Contact forces on a line: energy bounds for AAABC with masses 2 : 3 : 1

Particles on a continuous line, at zero total momentum, have H = Σpᵢ²/2mᵢ − Σgᵢⱼ δ(xᵢ − xⱼ), with ħ = 1, masses m_A = 2, m_B = 3 and m_C = 1, and couplings g_AA = 1, g_AB = 4, g_AC = 3 and g_BC = 1. Like particles are bosons. Bound the bottom E of the spectrum of AAABC, and test its stability.

Bounds given as decimals are rounded outwards (lower ones down, upper ones up), and decimal values of ε down. Percentages come from the printed numbers.

Pairs. If the kinetic energy is shared out as Σaᵢⱼpᵢⱼ², with pᵢⱼ conjugate to xᵢ − xⱼ, each attractive pair contributes at least −g²/4a. With μ the reduced mass, the naive a = 1/(8μ) drops the pairs' overall motion, and Hall and Post's a = (mᵢ + mⱼ)/(2μΣm) does not. Their optimized version also mixes spectators' momenta into each pᵢⱼ (particles are numbered alphabetically). Percentages are gaps to the best upper bound, relative to its size.
The attractive pairs AA, AB, AC and BC get a = (1/8, 5/48, 3/16, 1/6) and E ≥ 3 × (−2) + 3 × (−192/5) + 3 × (−12) − 3/2 = −1587/10 (150%), or a = (1/5, 5/24, 9/40, 4/15) and E ≥ 3 × (−5/4) + 3 × (−96/5) + 3 × (−10) − 15/16 = −7383/80 (46%). With p₁₂ = (p₁ − p₂)/2, p₁₄ = (p₁ − p₄)/2 − (13/62)(p₂ + p₃) − (3/31)p₅, p₁₅ = (p₁ − p₅)/2 + (2/15)(p₂ + p₃) + (23/120)p₄ and p₄₅ = (p₄ − p₅)/2 + (29/108)(p₁ + p₂ + p₃), the shares can be a = (0.08495, 0.2897, 0.3003, 0.09433), rounded down, and E ≥ −75.38 (19%).

Orderings. Cut space into the orderings of the particles, and split each contact's g into shares y and y′ for the two orderings that meet there. In one ordering, give the particles numbers u that step up by y from left to right. Completing the squares |∂ᵢΨ + 2mᵢuᵢΨ|², with Σmu shifted to 0, absorbs those shares and leaves the energy ε = −2[Σmu² − (Σmu)²/Σm], so E ≥ min ε. One choice is y = g/2. Another is Barta's, 2mᵢuᵢ = −∂ᵢ ln ψ for ψ = exp(−Σκᵢⱼ|xᵢ − xⱼ|) with κ = μg, and then ε is ψ's local energy. Mirror images are counted together.
Here κ = 1 (AA), 24/5 (AB), 2 (AC) and 3/4 (BC).
ordering | ε for y = g/2 | 2mu from ψ | its ε
AAABC | −709/20 | −44/5, −34/5, −24/5, 273/20, 27/4 | −90.52
AAACB | −589/20 | −44/5, −34/5, −24/5, 21/4, 303/20 | −88.72
AABAC | −1621/20 | −44/5, −34/5, 81/20, 24/5, 27/4 | −62.20
AABCA | −1069/20 | −44/5, −34/5, 81/20, 11/4, 44/5 | −56.80
AACAB | −1981/20 | −44/5, −34/5, 5/4, −4/5, 303/20 | −70.12
AACBA | −1029/20 | −44/5, −34/5, 5/4, 111/20, 44/5 | −56.20
ABAAC | −364/5 | −44/5, −111/20, 14/5, 24/5, 27/4 | −55.00
ABACA | −2401/20 | −44/5, −111/20, 14/5, 11/4, 44/5 | −49.60
ACAAB | −394/5 | −44/5, −11/4, −14/5, −4/5, 303/20 | −63.52
BAAAC | −829/20 | −303/20, 4/5, 14/5, 24/5, 27/4 | −68.92
Halving is limited by ABACA, where u = (0, 2, 4, 11/2, 7) and E ≥ −2[689/4 − (67/2)²/10] = −2401/20 (89%). Barta's choice is limited by AAABC, and gives E ≥ −90.52 (43%).

Best shares. Maximizing min ε, with y + y′ ≥ g at each contact, is a convex problem, whose solution is rounded here. The last column compares its multipliers with the orderings' probabilities in the best one-term trial state, each rounded so that they add up to 1.
ordering | y | ε | probability
AAABC | 0.5, 0.5, 2.81, 0.96 | −63.88 | 0.119 / 0.098
AAACB | 0.5, 0.5, 3.06, 0.04 | −63.87 | 0.052 / 0.042
AABAC | 0.5, 2.11, 1.19, 1.68 | −63.69 | 0.155 / 0.155
AABCA | 0.5, 2.36, 0.62, 1.32 | −63.77 | 0.101 / 0.108
AACAB | 0.5, 1.87, −0.06, 2.22 | −63.57 | 0.060 / 0.054
AACBA | 0.5, 2.19, 0.38, 1.78 | −63.96 | 0.083 / 0.087
ABAAC | 1.46, 1.89, 0.5, 1.99 | −63.96 | 0.152 / 0.165
ABACA | 1.63, 1.64, 0.81, 1.01 | −63.65 | 0.102 / 0.116
ACAAB | 0.81, 1.13, 0.5, 2.37 | −63.80 | 0.072 / 0.072
BAAAC | 2.54, 0.5, 0.5, 2.19 | −63.66 | 0.104 / 0.103
So E ≥ −63.96, and with six decimals in y, E ≥ −63.79 (0.65%, 0.1 s).

Upper bounds. The state exp(−Σ c × gap between neighbours) is continuous if each rate c depends only on the two groups that the gap separates, and an ordering then has weight Π1/c, as does its mirror image.
Barta's ψ has c = 44/5 (A|AABC), 303/20 (B|AAAC), 27/4 (C|AAAB), 78/5 (AA|ABC), 287/20 (AB|AAC), 231/20 (AC|AAB) and 102/5 (BC|AAA), and the weighted mean of its unrounded ε gives E ≤ −62.84. Rates (9.3, 15, 6.5, 16, 15, 12, 19) give −63.18, and a sum of six such terms gives −63.38 (11 s).

Result. The same method bounds the fragments, whose energies are the break-up thresholds. For the whole cluster, −63.79 ≤ E ≤ −63.38. The thresholds obey E(AAAB) ≥ −40.36, E(AABC) ≥ −36.16, E(AAB) + E(AC) ≥ −25.93 and E(AAC) + E(AB) ≥ −18.02, and the rest are no lower than the last, so AAABC is stable by at least 23.